Bound states of a network with four attractive vertices and three leads

The wires are AB, AC, AD, BE, CF of length 1; BD, BF, CD, EF of length 2. Half-infinite leads start at C, D and F. A continuous ψ has the energy ∫ψ′² + Σαψ(vertex)², with α = −1 at B, D, E and F; α = 0 at A and C. Count the levels λ = −κ² below the continuum, and bound them.

Bounds on λ and κ are rounded outwards (lower ones down, upper ones up), and for the supersolution κ coth κℓ is rounded down and κ/sinh κℓ up. Percentages and factors come from the printed bounds, and are rounded up.

For given vertex values, named after the vertices, the least energy is approached with ψ linear on the wires and nearly constant on the leads:

3A² + 2B² + 5C²/2 + D² + E²/2 + F² − 2AB − 2AC − 2AD − BD − 2BE − BF − CD − 2CF − EF
= (1/2)(E − 2B − F)² + (1/2)(F − 3B − 2C)² + 3(A − B/3 − C/3 − D/3)² − (29/6)(B + 20C/29 + 5D/29)² + (143/58)(C − 15D/143)² + (112/143)D².

With one negative square, there is exactly one negative level.

Cutting every wire at its midpoint lowers all levels, and forcing ψ = 0 at a vertex's neighbours raises the lowest. Either way, each attractive vertex is left at the centre of a star, whose κ solves one equation.

vertex | cut star | pinned star
B | κ[2 tanh(κ/2) + 2 tanh(κ)] = 1, κ ≤ 0.602 | unbound: Σ1/ℓ = 3 ≥ 1
D, F | κ[1 + tanh(κ/2) + 2 tanh(κ)] = 1, κ ≤ 0.474 | unbound: Σ1/ℓ = 2 ≥ 1
E | κ[tanh(κ/2) + tanh(κ)] = 1, κ ≤ 0.888 | unbound: Σ1/ℓ = 3/2 ≥ 1

So λ₁ ≥ −0.789. No pinned star binds, though the network does.

For given vertex values, the least energy plus κ²∫ψ² is a quadratic form. Its matrix Q has the diagonal α + κ×(leads) + Σκ coth κℓ and the off-diagonals −κ/sinh κℓ. At κ = 0.56, (κ coth κℓ, κ/sinh κℓ) is (1.102, 0.950) for ℓ = 1; (0.693, 0.409) for ℓ = 2. Rounded down and applied to (22, 38, 16, 21, 60, 27), Q gives

A: 3.306×22 − 0.950×(38 + 16 + 21) = 1.482
B: 2.590×38 − 0.950×(22 + 60) − 0.409×(21 + 27) = 0.888
C: 3.457×16 − 0.950×(22 + 27) − 0.409×21 = 0.173
D: 2.048×21 − 0.950×22 − 0.409×(38 + 16) = 0.022
E: 0.795×60 − 0.950×38 − 0.409×27 = 0.557
F: 2.048×27 − 0.409×(38 + 60) − 0.950×16 = 0.014

Such a positive vector with no negative row (a supersolution) makes Q positive semidefinite, so λ₁ ≥ −0.3136. In general Q has one negative pivot for each level below −κ². Take the pivots from A to F.

At κ = 0.552 they are 3.30, 2.30, 3.13, 1.36, 0.320, 0.00014, and at 0.551 the negative one is F's −0.019, so −0.3048 ≤ λ₁ ≤ −0.3036.

Against that upper bound, κ² of the deepest cut star overstates the binding energy by at most a factor of 2.6, and the supersolution, with κ set just above the numerical ground state's, overstates it by at most 3.3%.

With R the inverse of the zero-energy form's matrix, changing one α by −1/Rᵥᵥ makes that form singular, and a level passes through zero.

vertex | α | Rᵥᵥ | the count becomes
A | 0 | 47/112 | 2 for α < −112/47 ≈ −2.38
B | −1 | 1/16 | 2 for α < −17
C | 0 | 47/112 | 2 for α < −112/47 ≈ −2.38
D | −1 | 143/112 | 2 for α < −255/143 ≈ −1.78
E | −1 | 111/112 | 2 for α < −223/111 ≈ −2.01
F | −1 | 55/112 | 2 for α < −167/55 ≈ −3.04